Classical Heisenberg spins on the diamond lattice, with J₁, J₂, J₃, J₅ and J₆

The infinite diamond lattice has sites (0,0,0), (1,1,1), repeated with periods (2,2,0), (2,0,2) and (0,2,2), with metric R² = x² + y² + z². Each site has a classical unit vector S in three dimensions, and H = Σ J Sᵢ·Sⱼ, counting each pair once, with couplings labelled by symmetry class.

class | R² | example | pairs per site
1 | 3 | (0,0,0) to (1,1,1) | 2
2 | 8 | (0,0,0) to (2,2,0) | 6
3 | 11 | (0,0,0) to (−3,1,1) | 6
5 | 19 | (0,0,0) to (3,3,1) | 6
6 | 24 | (0,0,0) to (4,2,2) | 12

Bound the ground-state energy per site, E₀, for (J₁, J₂, J₃, J₅, J₆) = (6, −2, −1, 1, 1), (10, 4, −3, −1, −1), (−4, −1, −1, 1, −1) and (−3, 2, 3, 1, 3).

Decimal bounds are rounded outwards (lower ones down, upper ones up). The field that saturates the spins is rounded up, and gaps come from the printed bounds.

The Luttinger–Tisza method relaxes |S| = 1 on every site to ⟨|S|²⟩ = 1 on average. The energy is then a quadratic form in Fourier modes, so E₀ ≥ min λ(k), where λ is the lowest eigenvalue of Λ = ½ Σ J e^(ik·r), summed over the separations r from one sublattice to another. Here k·r = ux + vy + wz, and the sublattices are those of (0,0,0) and (1,1,1). The nonzero upper entries are
Λ₁₁ = Λ₂₂ = 2J₂(cos 2u cos 2v + cos 2u cos 2w + cos 2v cos 2w) + 4J₆(cos 4u cos 2v cos 2w + cos 2u cos 4v cos 2w + cos 2u cos 2v cos 4w)
Λ₁₂ = 2J₁(cos u cos v cos w − i sin u sin v sin w) + 2J₃(cos 3u cos v cos w + i sin 3u sin v sin w + cos u cos 3v cos w + i sin u sin 3v sin w + cos u cos v cos 3w + i sin u sin v sin 3w) + 2J₅(cos 3u cos 3v cos w − i sin 3u sin 3v sin w + cos 3u cos v cos 3w − i sin 3u sin v sin 3w + cos u cos 3v cos 3w − i sin u sin 3v sin 3w)

Symmetric points of the zone, with some exact eigenvalues, are:
k₁ = (0°, 0°, 0°): 6J₂ + 12J₆ − 2J₁ − 6J₃ − 6J₅, 2J₁ + 6J₂ + 6J₃ + 6J₅ + 12J₆
k₂ = (90°, 0°, 0°): −2J₂ − 4J₆ (×2)
k₃ = (90°, 45°, 0°): 4J₆ − 2J₂ (×2)
k₄ = (45°, 45°, 45°): 3J₃ − J₁ − 3J₅, J₁ − 3J₃ + 3J₅

For (6, −2, −1, 1, 1), in terms of each class's mean C = ⟨Sᵢ·Sⱼ⟩, the energy per site is E = 12C₁ − 12C₂ − 6C₃ + 6C₅ + 12C₆ ≥ −48. A squared sum of the spins a, b, c, … of a cluster is never negative, and averaging it over the cluster's symmetry images constrains these means. Brackets give the classes of its pairs. Elaborate squares can do better than simple ones, but are listed only where they match the best bound from λ.
On the tetrahedron a (3,−3,−1), b (0,0,0), c (1,1,1), d (2,0,2) [bc, cd in class 1; bd in 2; ab, ad in 5; ac in 6], L₁ = ⟨|a + b + 2c + d|²⟩ = 7 + 8C₁ + 2C₂ + 4C₅ + 4C₆ ≥ 0.
On the 5-site cluster a (0,2,−2), b (2,−2,0), c (0,0,0), d (1,1,1), e (−2,0,2) [cd in 1; ac, bc, ce in 2; ad, bd, de in 3; ab, ae, be in 6], ⟨|2c + d − a − b − e|²⟩ = 8 + 4C₁ − 12C₂ − 6C₃ + 6C₆, so L₂ = 4 + 2C₁ − 6C₂ − 3C₃ + 3C₆ ≥ 0.
On the sites of L₁, ⟨|a + b + c + d|²⟩ = 4 + 4C₁ + 2C₂ + 4C₅ + 2C₆, so L₃ = 2 + 2C₁ + C₂ + 2C₅ + C₆ ≥ 0.
On the tetrahedron a (0,0,0), b (−2,2,0), c (−1,3,1), d (2,0,2) [bc in 1; ab, ad in 2; ac in 3; cd in 5; bd in 6], ⟨|b + c + d − a|²⟩ = 4 + 2C₁ − 4C₂ − 2C₃ + 2C₅ + 2C₆, so L₄ = 2 + C₁ − 2C₂ − C₃ + C₅ + C₆ ≥ 0.
On the tetrahedron a (1,3,−1), b (4,0,0), c (3,−1,1), d (0,2,2) [bc in 1; ad in 3; ab, cd in 5; ac, bd in 6], ⟨|a + b + c + d|²⟩ = 4 + 2C₁ + 2C₃ + 4C₅ + 4C₆, so L₅ = 2 + C₁ + C₃ + 2C₅ + 2C₆ ≥ 0. So E + 324/19 = (12/19)L₁ + (42/19)L₂ + (12/19)L₃ + (6/19)L₄ + (18/19)L₅ ≥ 0.
In floating point, λ = −12, 0, 8, −12 at the symmetric points. The least found is −15, at k = (22.5°, 22.5°, 22.5°). A grid of N steps along each reciprocal period misses at most B(2π/N)²/8, where B sums bounds on Λ's second derivatives in those phases. With B = 225/2, the grids N = 8, 64, 8192 (refined only where needed, in interval arithmetic) each have the least λ = −15, and so prove E₀ ≥ −23.7, −15.14, −15.0001, in 3 s.
Coplanar spins at azimuth k·r + φ on the site at r (one φ for each sublattice), with k = (22.5°, 22.5°, 22.5°), φ = (0°, −157.5°), all at polar angle 90° (as whenever none is given), have C = (−3/4, 1/2, −1/4, −1/4, 0) and E = −15. So −15.0001 ≤ E₀ ≤ −15. Relative to the size of the upper bound, the gaps were 220% (bonds), 14% (squares) and 0.00067% (Luttinger–Tisza, all from the grid and rounding). The lower bound used only ⟨|S|²⟩ = 1, so it holds for every mode. The uniform mode has eigenvalue 12, so at magnetization M, E ≥ −15.0001 + 27.0001M², and a field h ≥ 54.01, which adds −hM, saturates the spins.

For (10, 4, −3, −1, −1), E = 20C₁ + 24C₂ − 18C₃ − 6C₅ − 12C₆ ≥ −80.
On a (0,0,0), b (2,2,0), c (3,−1,1), d (1,1,1), e (4,−2,2) [ad, bd, ce in 1; ab, cd in 2; ac, bc in 3; de in 5; ae, be in 6], L₆ = ⟨|a + b − c + d − e|²⟩ = 5 + 6C₁ − 4C₃ − 2C₅ − 4C₆ ≥ 0.
On the centred tetrahedron a (0,0,0), b (2,2,0), c (1,1,1), d (2,0,2), e (0,2,2) [ac, bc, cd, ce in 1; ab, ad, ae, bd, be, de in 2], L₇ = ⟨|a + b + c + d + e|²⟩ = 5 + 8C₁ + 12C₂ ≥ 0.
On the sites of L₇, ⟨|a + b + 2c + d + e|²⟩ = 8 + 16C₁ + 12C₂, so L₈ = 2 + 4C₁ + 3C₂ ≥ 0.
On the octahedron a (3,1,−1), b (1,3,−1), c (0,0,0), d (3,3,1), e (2,0,2), f (0,2,2) [ab, ad, bd, ce, cf, ef in 2; ac, ae, bc, bf, de, df in 3; af, be, cd in 5], ⟨|c + e + f − a − b − d|²⟩ = 6 + 12C₂ − 12C₃ − 6C₅, so L₉ = 1 + 2C₂ − 2C₃ − C₅ ≥ 0.
On a (2,0,−2), b (2,−2,0), c (4,0,0), d (1,1,1), e (0,2,2) [de in 1; ab, ac, bc in 2; ad, bd, cd in 3; ae, be, ce in 6], L₁₀ = ⟨|a + b + c − d − e|²⟩ = 5 + 2C₁ + 6C₂ − 6C₃ − 6C₆ ≥ 0. So E + 167/8 = (3/2)L₆ + (7/8)L₇ + (1/2)L₈ + 3L₉ + L₁₀ ≥ 0.
Here λ = 8, −4, −12, −16 at the symmetric points. The least found is −18.8839, at k = (57.2°, 57.2°, 10.3°). With B = 639/4, the grids N = 8, 64, 8192 have the least λ = −18.8517, −18.8771, −18.8839, and so prove E₀ ≥ −31.2, −19.07, −18.8840, in 20 s.
Coplanar spins with k = (57.2°, 57.2°, −10.3°), φ = (0°, 155.8°) have C = (−0.315133, −0.200908, 0.299640, −0.030895, 0.212607) and E ≤ −18.8838. So −18.8840 ≤ E₀ ≤ −18.8838. The gaps were 324% (bonds), 11% (squares) and 0.0011% (Luttinger–Tisza, all from the grid and rounding).

For (−4, −1, −1, 1, −1), E = −8C₁ − 6C₂ − 6C₃ + 6C₅ − 12C₆ ≥ −38.
On (0,0,0), (3,3,1), (−1,1,3) [ac in 3; ab in 5; bc in 6], ⟨|a + b − 2c|²⟩ = 6 − 4C₃ + 2C₅ − 4C₆, so L₁₁ = 3 − 2C₃ + C₅ − 2C₆ ≥ 0.
On (0,0,0), (1,1,1), (3,3,1) [ab in 1; bc in 2; ac in 5], ⟨|2b − a − c|²⟩ = 6 − 4C₁ − 4C₂ + 2C₅, so L₁₂ = 3 − 2C₁ − 2C₂ + C₅ ≥ 0. So E + 26 = 3L₁₁ + 3L₁₂ + 2(1 − C₁) + 6(1 − C₆) ≥ 0.
Here λ = −26, 6, −2, −2 at the symmetric points. The least found is −26, at k₁.
Collinear spins with k = (0°, 0°, 0°), φ = (0°, 0°) have C = (1, 1, 1, 1, 1) and E = −26. So E₀ = −26. The gaps were 46% (bonds) and 0 (squares).

For (−3, 2, 3, 1, 3), E = −6C₁ + 12C₂ + 18C₃ + 6C₅ + 36C₆ ≥ −78.
On the sites of L₇, L₁₃ = ⟨|a + b − c + d + e|²⟩ = 5 − 8C₁ + 12C₂ ≥ 0.
On a (1,−1,−1), b (4,0,0), c (2,2,0), d (0,−2,2), e (3,1,3) [bc in 2; ab, ac, ad, be, ce in 3; de in 5; ae, bd, cd in 6], L₁₄ = ⟨|a + b + c + d + e|²⟩ = 5 + 2C₂ + 10C₃ + 2C₅ + 6C₆ ≥ 0.
On the sites of L₇, ⟨|a + b − 2c + d + e|²⟩ = 8 − 16C₁ + 12C₂, so L₁₅ = 2 − 4C₁ + 3C₂ ≥ 0.
On the tetrahedron a (0,0,0), b (−2,2,0), c (−2,0,2), d (1,3,3) [ab, ac, bc in 2; ad, bd, cd in 5], L₁₆ = ⟨|a + b + c + 2d|²⟩ = 7 + 6C₂ + 12C₅ ≥ 0.
On (0,2,−2), (−2,−2,0), (2,0,2) [all pairs in class 6], ⟨|a + b + c|²⟩ = 3 + 6C₆, so L₁₇ = 1 + 2C₆ ≥ 0. So E + 529/20 = (9/20)L₁₃ + (9/5)L₁₄ + (3/5)L₁₅ + (1/5)L₁₆ + (63/5)L₁₇ ≥ 0.
Here λ = 30, −16, 8, −9 at the symmetric points. The least found is −24.9352, at k = (65.4°, 0°, 0°). With B = 1935/8, the grids N = 8, 64, 8192 have the least λ = −24.8047, −24.9215, −24.9352, and so prove E₀ ≥ −43.5, −25.22, −24.9353, in 0.7 s.
Coplanar spins with k = (65.4°, 0°, 0°), φ = (0°, 0°) have C = (0.416281, −0.102280, −0.042577, −0.501436, −0.484308) and E ≤ −24.9351. So −24.9353 ≤ E₀ ≤ −24.9351. The gaps were 213% (bonds), 6.1% (squares) and 0.00080% (Luttinger–Tisza, all from the grid and rounding).